An infinite chain with unequal bonds of AlAs, with a cell of 10.2 bohr and model ions

The chain runs along x with period a = 10.2 bohr, and each cell holds Al at (0, 0, 0) and As at (0.4, 0, 0), given as (x/a, y, z) with y and z in bohr. The atoms are clamped model ions, with Z = 3, r_c = 1.15 for Al, and Z = 5, r_c = 0.9 for As. They repel as point charges, and attract an electron by −Z[erf(2r/r_c + 2) + erf(2r/r_c − 2)]/2r. Electrons, N = 8 per cell, move in all of three-dimensional space with kinetic energy p²/2 and repulsion 1/r (atomic units). Bound the ground-state energy per cell, e, in the limit of long periodic supercells. Then do the same for a second geometry (zigzag chain), with N = 8. That chain runs along x with period a = 7.7 bohr, and each cell holds Al at (0, 1.15, 0) and As at (1/2, −1.15, 0), given as (x/a, y, z) with y and z in bohr.

Bounds are rounded outwards (lower ones down, upper ones up). Gaps, percentages and bounds on energy differences come from the printed numbers.

From below. Replace the repulsion by erf(r/s)/r with s = 1.9, which is smaller and has a positive Fourier transform. Its energy then lies above its tangent at any reference charge (Onsager). Neutralize each ion by Gaussian clouds ∝ exp(−r²/w²), with the charges Al 3 (w = 2.7); As 5 (w = 1.7). The electrons become independent, and a cloud of charge q adds q erf(r/√(w² + s²))/r to its ion's potential, which makes it short-ranged:

r | 0.6 | 1 | 2 | 4 | 5
Al | 0.57 | −0.073 | −0.56 | −0.065 | −0.019
As | 0.73 | −1.0 | −0.67 | −0.033 | −0.0055

The constants per cell are −N/(s√π) = −2.376 for the electrons' self-energy, −5.793 for the clouds', and 0.491 from the leftover repulsions Σqq′ erfc(d/√(w² + w′² + s²))/d between sites at distance d. They come from these pairs, at unrounded d:

pair | d | number per cell | energy
Al–As | 4.080 | 1 | 0.442
Al–As | 6.120 | 1 | 0.048
others | – | – | 0.0006

Neumann walls can only lower the levels, so cut space at a centred tube of cross-section 12 × 12. Outside it the potential exceeds −0.0059, so nothing there lies below the Fermi level, −0.134. Each screened ion's potential is negative from the walls on, so adding its mirror images lowers the potential inside and makes it periodic. Those bands are certified with 3971 cosine and plane waves, where a Schur complement for the others costs 0.0018, and on 14 k-points, where concavity in k costs 0.0019. With both allowances they sum to at least −2.142, and the occupied ones, with all but the farthest waves' part of that complement, are:

band | parity | near k = 0 | sampled range | electrons | energy
1 | even in y, even in z | −0.544 | −0.544 to −0.542 | 2 | −1.087
2 | even in y, even in z | −0.230 | −0.267 to −0.230 | 2 | −0.500
3 | odd in y, even in z | −0.142 | −0.142 to −0.134 | 1.997 | −0.276
4 | even in y, odd in z | −0.142 | −0.142 to −0.134 | 1.998 | −0.276
5 | even in y, even in z | −0.134 | −0.134 to −0.033 | 0.005 | −0.0007
The energies total −2.140. Concavity, the farthest waves and rounding take off another 0.002.

From above. Take Bloch orbitals that vanish on the walls (3426 waves, periodic parts frozen around each of 5 k-points). Confining the electric field to the tube can only raise its energy (Thomson), which bounds the electrostatics by an Ewald sum over mirror images, whose cores only repel. The freezing damps exchange at separation r by no more than a factor 1 − (r/28)², and what lies beyond is negative and dropped.

trial state | kinetic | ions and Hartree ≤ | exchange ≤ | e ≤ | time
unpolarized | 2.700 | −8.713 | −1.831 | −7.84 | 4 s

The lower bound depends on the clouds as follows, each with its own s. The sums list the three constants in the order above, and gaps are relative to the trial state's exchange energy.

clouds | s | constants + bands | e ≥ | gap to −7.84, over 1.831 | time
points (w = 0) | 2.6 | −1.736 − 7.378 + 0.099 − 1.794 | −10.81 | 162% | 9 s
Al 3 (w = 2.7); As 5 (w = 1.7) | 1.9 | −2.376 − 5.793 + 0.491 − 2.142 | −9.82 | 108% | 9 s
Al 1.6 (w = 2.2) + 1.4 (w = 3.4); As 5 (w = 1.7) | 1.9 | −2.376 − 5.778 + 0.532 − 2.199 | −9.83 | 109% | 9 s

At fixed clouds, s trades two losses, measured here in the best trial state: the dropped repulsion erfc(r/s)/r, mirror images included, and the energy of the density's fluctuations about its mean.

s | dropped repulsion | fluctuations | constants + bands | e ≥
0.85 | 0.169 | 3.62 | −5.310 − 6.829 + 0.318 − 0.450 | −12.28
1.3 | 0.396 | 1.93 | −3.472 − 6.420 + 0.375 − 0.888 | −10.41
1.9 | 0.823 | 1.03 | −2.376 − 5.793 + 0.491 − 2.142 | −9.82
2.4 | 1.25 | 0.682 | −1.881 − 5.278 + 0.621 − 3.570 | −10.11
2.8 | 1.62 | 0.515 | −1.612 − 4.894 + 0.744 − 4.757 | −10.52

The walls can also be moved in. The spreads are the electrons' uncertified rms y and z.

tube | potential outside ≥ | e ≥ (Neumann) | spread | e ≤ (Dirichlet) | spread
7 × 7 | −0.19 | −10.21 | 1.54, 1.54 | −7.33 | 1.26, 1.26
10 × 10 | −0.025 | −9.86 | 1.54, 1.54 | −7.79 | 1.45, 1.45
12 × 12 | −0.0059 | −9.82 | 1.51, 1.51 | −7.84 | 1.51, 1.51

So −9.82 ≤ e ≤ −7.84, a gap of 0.248 per electron. Per cell it is 108% of the trial exchange energy and 25% of the upper bound's size. Narrowing the tube to 7 × 7 costs 0.39 below and 0.51 above. At s = 1.9 the two losses make up 41.6% and 52.0% of the gap, and the band sum's allowances 0.2%, which leaves 6.2% for the rest.

The second chain. With s = 1.8 and the clouds Al 1.6 (w = 2.6) + 1.4 (w = 2.7); As 5 (w = 1.7), the pair terms include 0.536 from 2 Al–As at 4.485 and 0.010 from 1 Al–Al at 7.700. In a tube of 15 × 12, the floor outside is −0.0046 and the bands fill to −0.0955:

band | parity | near k = 0 | sampled range | electrons | energy
1 | even in z | −0.515 | −0.515 to −0.496 | 2 | −1.012
2 | even in z | −0.185 | −0.291 to −0.185 | 2 | −0.487
3 | even in z | −0.168 | −0.168 to −0.131 | 2 | −0.301
4 | odd in z | −0.131 | −0.131 to −0.095 | 2 | −0.230
The energies total −2.030. Concavity, the farthest waves and rounding take off another 0.003.

trial state | kinetic | ions and Hartree ≤ | exchange ≤ | e ≤ | time
unpolarized | 2.755 | −8.767 | −1.948 | −7.96 | 3 s

clouds | s | constants + bands | e ≥ | gap to −7.96, over 1.948 | time
points (w = 0) | 2.6 | −1.736 − 7.378 + 0.099 − 1.881 | −10.90 | 151% | 11 s
Al 3 (w = 2.6); As 5 (w = 1.7) | 1.8 | −2.508 − 5.937 + 0.527 − 1.995 | −9.92 | 101% | 11 s
Al 1.6 (w = 2.6) + 1.4 (w = 2.7); As 5 (w = 1.7) | 1.8 | −2.508 − 5.919 + 0.547 − 2.033 | −9.92 | 101% | 11 s

s | dropped repulsion | fluctuations | constants + bands | e ≥
0.81 | 0.166 | 3.77 | −5.572 − 6.886 + 0.346 − 0.431 | −12.55
1.3 | 0.428 | 1.84 | −3.472 − 6.442 + 0.425 − 0.923 | −10.42
1.8 | 0.810 | 1.05 | −2.508 − 5.919 + 0.547 − 2.033 | −9.92
2.2 | 1.18 | 0.723 | −2.052 − 5.498 + 0.676 − 3.188 | −10.07
2.7 | 1.69 | 0.485 | −1.672 − 5.002 + 0.873 − 4.748 | −10.55

tube | potential outside ≥ | e ≥ (Neumann) | spread | e ≤ (Dirichlet) | spread
10 × 7 | −0.18 | −10.16 | some at the floor | −7.60 | 1.78, 1.23
13 × 10 | −0.021 | −9.94 | 1.76, 1.56 | −7.92 | 1.78, 1.48
15 × 12 | −0.0046 | −9.92 | 1.73, 1.54 | −7.96 | 1.81, 1.53

So −9.92 ≤ e ≤ −7.96, a gap of 0.245 per electron. Per formula unit, the second energy minus the first lies between −2.08 and 1.86, though the upper bounds alone differ by −0.12.